Completing the square for Li₄HeH₄¹⁷⁺ as a centred tetrahedron with a larger concentric tetrahedron

Nucleus 1 (charge 2) is at the origin; nuclei 2–5 (charge 3) are 0.4 from the origin along (1,1,1), (1,−1,−1), (−1,1,−1) and (−1,−1,1); nuclei 6–9 (charge 1) are 0.8 from the origin along (1,1,1), (1,−1,−1), (−1,1,−1) and (−1,−1,1). They are held fixed. An electron in ℝ³, at distances r₁, …, r₉ from them, has H = −½Δ − 2/r₁ − 3/r₂ − 3/r₃ − 3/r₄ − 3/r₅ − 1/r₆ − 1/r₇ − 1/r₈ − 1/r₉ in atomic units. We bound its ground energy E from below by an inequality that holds point by point.

Bounds are rounded outwards (lower ones down, upper ones up), and the proved floor on W also leaves a small margin. Gaps, and the percentages of them closed, come from the printed numbers.

For any real vector field F, ‖∇ψ + Fψ‖² ≥ 0 shows that E is at least the infimum of W = V + ½div F − ½|F|², V being H's potential. With unit vectors uᵢ pointing away from the nuclei, div uᵢ = 2/rᵢ. So F = 2u₁ + 3u₂ + 3u₃ + 3u₄ + 3u₅ + u₆ + u₇ + u₈ + u₉ cancels V exactly, but reaches |F| = 18 far away and proves only E ≥ −162.

The point group Td makes the sites within {2–5} and {6–9} equivalent. The distances are
site | to 1 | to 2–5 | to 6–9
1 | – | 0.4 (×4) | 0.8 (×4)
2 | 0.4 | 0.653 (×3) | 0.4, 1.01 (×3)
6 | 0.8 | 0.4, 1.01 (×3) | 1.31 (×3)

Keep those cusps but let F = Σ fᵢuᵢ weaken with tᵢ = rᵢ/(rᵢ + 0.6). Then V + ½div F = Σ [(fᵢ − Zᵢ)/rᵢ + ½uᵢ·∇fᵢ], Zᵢ being the charges. Tuning the coefficients, and then searching among round ones nearby, gives
f₁ = 2 − 2t₁ + 2.5t₁² + 7.5t₁(t₂+t₃+t₄+t₅) + 2t₁(t₆+t₇+t₈+t₉),
f₂ = 3 − 7.5t₂ + 5.5t₂t₁ + 3.5t₂(t₃+t₄+t₅) + 2t₂t₆ − 1.5t₂(t₇+t₈+t₉),
f₆ = 1 − 4t₆ − 9t₆² + t₆t₁ − 5t₆t₂ − 2.5t₆(t₃+t₄+t₅) + 2t₆(t₇+t₈+t₉),
and the others by symmetry. Far away every t is 1, so Σ fᵢ = 40.5 + 4×9 + 4×(−17.5) = 6.5 and W = −21.125. At some nearer points, in floating point, with W from the two rounded columns before it:
point | all tᵢ | all fᵢ | V + ½div F | ½F² | W
midway 1–2 | 0.25 0.25 0.46 0.46 0.46 0.50 0.60 0.60 0.60 | 5.84 2.25 1.45 1.45 1.45 −3.67 −5.51 −5.51 −5.51 | −30.793 | 1.030 | −31.823
midway 2–6 | 0.50 0.25 0.58 0.58 0.58 0.25 0.66 0.66 0.66 | 11.30 2.72 2.51 2.51 2.51 −0.85 −7.34 −7.34 −7.34 | −19.590 | 12.162 | −31.752
midway 2–3 | 0.28 0.35 0.35 0.49 0.49 0.54 0.54 0.61 0.61 | 6.41 1.97 1.97 1.49 1.49 −4.41 −4.41 −5.92 −5.92 | −28.017 | 5.034 | −33.051
midway 2–7 | 0.39 0.46 0.25 0.53 0.53 0.58 0.46 0.64 0.64 | 8.57 2.00 2.52 1.80 1.80 −5.33 −3.13 −6.49 −6.49 | −24.378 | 8.875 | −33.253
midway 6–7 | 0.43 0.40 0.40 0.56 0.56 0.52 0.52 0.65 0.65 | 9.92 2.41 2.41 2.11 2.11 −4.42 −4.42 −7.01 −7.01 | −20.793 | 12.840 | −33.633
At a nucleus W stays finite, but can depend on the direction of approach: −33.72 at 1, −33.63 ± 0.23 at 2 and −30.36 ± 2.60 at 6. The lowest value that a search finds is −33.945, at the distances 0.52, 0.25, 0.67, 0.67, 0.86, 0.43, 0.98, 0.98, 1.2 from the nuclei. Points prove nothing between them, so interval arithmetic covers space, up to symmetry, with about 200000 boxes, and proves W ≥ −33.96 in all of them and beyond. Hence E ≥ −33.96.

W is concave in the coefficients, so tuning them is a convex problem. The proved floors below come from unrounded coefficients, tuned with a penalty on their size and a margin far away to spare boxes; the last column is the optimum without those, on sample points and uncertified. If ten million boxes give no proof, the penalty is raised, and the table counts only the last try. Gaps are measured from the top of −33.1717 ≤ E ≤ −33.1634, which 20 Sturmian shells give in 2.3 s.
terms in fᵢ | coefficients | E ≥ | gap/(−E) | boxes | time | optimum
tᵢ | 3 | −43.5 | 31% | 5000 | 0.6 s | −43.4
up to tᵢ² | 6 | −36 | 8.6% | 400000 | 2.1 s | −35.9
up to tᵢ⁴ | 12 | −34.6 | 4.3% | 3000000 | 12 s | −34.3
up to tᵢ², tᵢtⱼ | 16 | −33.58 | 1.3% | 2000000 | 28 s | −33.32
up to tᵢ³, tᵢtⱼ | 19 | −33.54 | 1.1% | 2000000 | 26 s | −33.22
up to tᵢ⁴, tᵢtⱼ, tᵢ²tⱼ, tᵢtⱼ² | 42 | −33.54 | 1.1% | 1000000 | 19 s | −33.17
Row 6's own tuning proved only −33.69, so it shows the floor of an earlier field in its family.

From the optimum −35.9, two more powers of tᵢ close 58% of the gap, and the products tᵢtⱼ instead close 94%. Leaving out one product and its symmetric partners lowers the optimum −33.32 to −33.52 for t₁t₂ (0.4 apart), −33.41 for t₁t₆ (0.8 apart) and −33.37 for t₂t₇ (1.01 apart), but widens the fourth row's optimal gap by under a fifth for t₂t₃ (0.653 apart), t₂t₆ (0.4 apart) or t₆t₇ (1.31 apart).